Counting the bound states of the well 1/sinh(r)

In the continuum in three dimensions, H = −∇² + V(r) (ħ = 1, mass ½), with V(r) = −100/sinh(r). For E = 0, −20 and −80, limit the number N(ℓ) of levels below E with angular momentum ℓ, and the total Σ(2ℓ + 1)N(ℓ).

Limits and their constants are rounded outwards to the digits shown (lower ones down, upper ones up), before being turned into whole counts. The tables' limits and the percentages come from the printed numbers.

In t = ln r, N(ℓ) counts the levels of −d²/dt² − q below −λ², where λ = ℓ + ½ and q = r²(E − V). At E = 0, q = 100r²/sinh(r), which peaks at r ≈ 1.9. As q ≤ 110.47 ≤ 11.5², only ℓ ≤ 10 can count (Hardy). Each nodal interval needs its own share of ∫q₊^p dt, where q₊ = max(q, 0) (Bargmann for p = 1, otherwise Glaser–Martin–Grosse–Thirring):
∫q₊ dt ≈ 246.74, times 1/2, gives N ≤ 123.4/λ
∫q₊² dt ≈ 18031, times 3/16, gives N ≤ 3381/λ³
∫q₊⁴ dt ≈ 1.5004×10⁸, times 945/8192, gives N ≤ 17310000/λ⁷
∫√q₊ dt ≈ 37.081, times 2/π, gives N ≤ 23.61, as V is monotonic (Calogero–Cohn)
Solvable wells in t, with y ∝ r^b, give both limits. Morse's c + A(2y − y²) has ⌈(√A − √(λ² − c))/|b| − ½⌉ levels. Pöschl and Teller's c + Ay/(1 + y)² has ⌈(√(A + b²/4) − 2√(λ² − c))/b − ½⌉ levels. A negative count means none. Interval arithmetic proves:
(a) Aimed at ℓ = 7, y = √(r/1.9) allows q ≥ −173.91 + 280(2y − y²), so N ≥ ⌈32.966 − 2√(λ² + 173.91)⌉.
(b) Aimed at ℓ = 0, y = r/2.2 allows q ≥ 100(2y − y²), so N ≥ ⌈9.500 − λ⌉.
(c) Aimed at ℓ = 7, y = (r/1.7)^(5/2) allows q ≤ 33.47 + 360y/(1 + y)², so N ≤ ⌈7.106 − 4√(λ² − 33.47)/5⌉ for λ² > 33.47.
(d) Aimed at ℓ = 0, y = (r/1.4)^(5/4) allows q ≤ 0.09 + 480y/(1 + y)², so N ≤ ⌈17.035 − 8√(λ² − 0.09)/5⌉.
The table has the three integral limits that depend on λ, which are to be rounded down, and the lettered ones, which are to be rounded up. Then come the range that all the limits prove, Calogero and Cohn's included, and the true N from a validated node count.
ℓ | p=1 | p=2 | p=4 | (a) | (b) | (c) | (d) | proved | N
0 | 246.8 | 27100 | 2220000000 | 6.57 | 9.00 | none | 16.40 | 9–17 | 11
1 | 82.3 | 1010 | 1020000 | 6.42 | 8.00 | none | 14.69 | 8–15 | 10
2 | 49.4 | 217 | 28400 | 6.12 | 7.00 | none | 13.07 | 7–14 | 9
3 | 35.3 | 78.9 | 2700 | 5.67 | 6.00 | none | 11.46 | 6–12 | 8
4 | 27.5 | 37.2 | 464 | 5.09 | 5.00 | none | 9.86 | 6–10 | 7
5 | 22.5 | 20.4 | 114 | 4.38 | 4.00 | none | 8.25 | 5–9 | 6
6 | 18.99 | 12.4 | 35.4 | 3.56 | 3.00 | 4.74 | 6.65 | 4–5 | 4
7 | 16.5 | 8.02 | 12.97 | 2.62 | 2.00 | 3.29 | 5.05 | 3–4 | 3
8 | 14.6 | 5.51 | 5.40 | 1.58 | 1.00 | 2.13 | 3.45 | 2–3 | 2
9 | 12.99 | 3.95 | 2.48 | 0.46 | 0.00 | 1.08 | 1.85 | 1–2 | 1
10 | 11.8 | 2.93 | 1.24 | −0.75 | −1.00 | 0.10 | 0.25 | 0–1 | 0
The total, 421, is bracketed by 9 + 24 + 35 + 42 + 54 + 55 + 52 + 45 + 34 + 19 = 369 and 17 + 45 + 70 + 84 + 90 + 99 + 65 + 60 + 51 + 38 + 21 = 640. For ℓ ≤ 10, Bargmann alone allows 2638, and all the integrals 1215. Numerically, as λ rises from ½, N drops at λ ≈ 1.201, 2.068, 2.937, 3.810, 4.687, 5.569, 6.457, 7.351, 8.250, 9.154 and 10.062. These have Σλ ≈ 61.546 and Σλ³ ≈ 3380.6, which are 50% and 99.99% of their Lieb–Thirring limits, 123.4 and 3381.

At E = −20, q = 20r²(5/sinh(r) − 1), which peaks at r ≈ 1.2 and vanishes at 2.31. As q ≤ 66.66 ≤ 8.5², only ℓ ≤ 7 can count. The integrals are about 127.49, 5624.8, 1.7067×10⁷ and 24.783, so N ≤ 63.75/λ, 1055/λ³, 1969000/λ⁷ and 15.78.
(a) Aimed at ℓ = 0, y = r/1.1 allows q ≥ −0.04 + 56(2y − y²), so N ≥ ⌈6.983 − √(λ² + 0.04)⌉.
(b) Aimed at ℓ = 5, y = r^(5/2) allows q ≤ 18.52 + 216y/(1 + y)², so N ≤ ⌈5.400 − 4√(λ² − 18.52)/5⌉ for λ² > 18.52.
(c) Aimed at ℓ = 0, y = (r/1.1)^(3/4) allows q ≤ 68(2y − y²), so N ≤ ⌈10.495 − 4λ/3⌉.
ℓ | p=1 | p=2 | p=4 | (a) | (b) | (c) | proved | N
0 | 127.5 | 8440 | 253000000 | 6.44 | none | 9.83 | 7–10 | 7
1 | 42.5 | 313 | 116000 | 5.46 | none | 8.50 | 6–9 | 6
2 | 25.5 | 67.6 | 3230 | 4.47 | none | 7.17 | 5–8 | 5
3 | 18.3 | 24.7 | 307 | 3.47 | none | 5.83 | 4–6 | 4
4 | 14.2 | 11.6 | 52.7 | 2.47 | 4.35 | 4.50 | 3–5 | 3
5 | 11.6 | 6.35 | 12.94 | 1.47 | 2.67 | 3.17 | 2–3 | 3
6 | 9.81 | 3.85 | 4.02 | 0.47 | 1.51 | 1.83 | 1–2 | 2
7 | 8.50 | 2.51 | 1.48 | −0.52 | 0.49 | 0.50 | 0–1 | 1
The total, 179, is bracketed by 7 + 18 + 25 + 28 + 27 + 22 + 13 = 140 and 10 + 27 + 40 + 42 + 45 + 33 + 26 + 15 = 238.

At E = −80, q = 20r²(5/sinh(r) − 4), which peaks at r ≈ 0.54 and vanishes at 1.05. As q ≤ 28.14 ≤ 5.5², only ℓ ≤ 4 can count. The integrals are about 54.927, 1025.2, 554650 and 16.366, so N ≤ 27.47/λ, 192.3/λ³, 63990/λ⁷ and 10.42.
(a) Aimed at ℓ = 3, y = r/0.5 allows q ≥ −1.27 + 28(2y − y²), so N ≥ ⌈4.791 − √(λ² + 1.27)⌉.
(b) Aimed at ℓ = 0, y = r/0.46 allows q ≥ 23(2y − y²), so N ≥ ⌈4.295 − λ⌉.
(c) Aimed at ℓ = 3, y = r/0.58 allows q ≤ 2.66 + 26(2y − y²), so N ≤ ⌈4.600 − √(λ² − 2.66)⌉ for λ² > 2.66.
(d) Aimed at ℓ = 0, y = r/0.63 allows q ≤ 0.14 + 31(2y − y²), so N ≤ ⌈5.068 − √(λ² − 0.14)⌉.
ℓ | p=1 | p=2 | p=4 | (a) | (b) | (c) | (d) | proved | N
0 | 54.94 | 1540 | 8200000 | 3.55 | 3.79 | none | 4.74 | 4–5 | 5
1 | 18.4 | 56.98 | 3750 | 2.91 | 2.79 | none | 3.62 | 3–4 | 4
2 | 10.99 | 12.4 | 105 | 2.04 | 1.79 | 2.71 | 2.60 | 3 | 3
3 | 7.85 | 4.49 | 9.95 | 1.11 | 0.79 | 1.51 | 1.59 | 2 | 2
4 | 6.11 | 2.12 | 1.72 | 0.15 | −0.21 | 0.41 | 0.59 | 1 | 1
The total, 55, is bracketed by 4 + 9 + 15 + 14 + 9 = 51 and 5 + 12 + 15 + 14 + 9 = 55.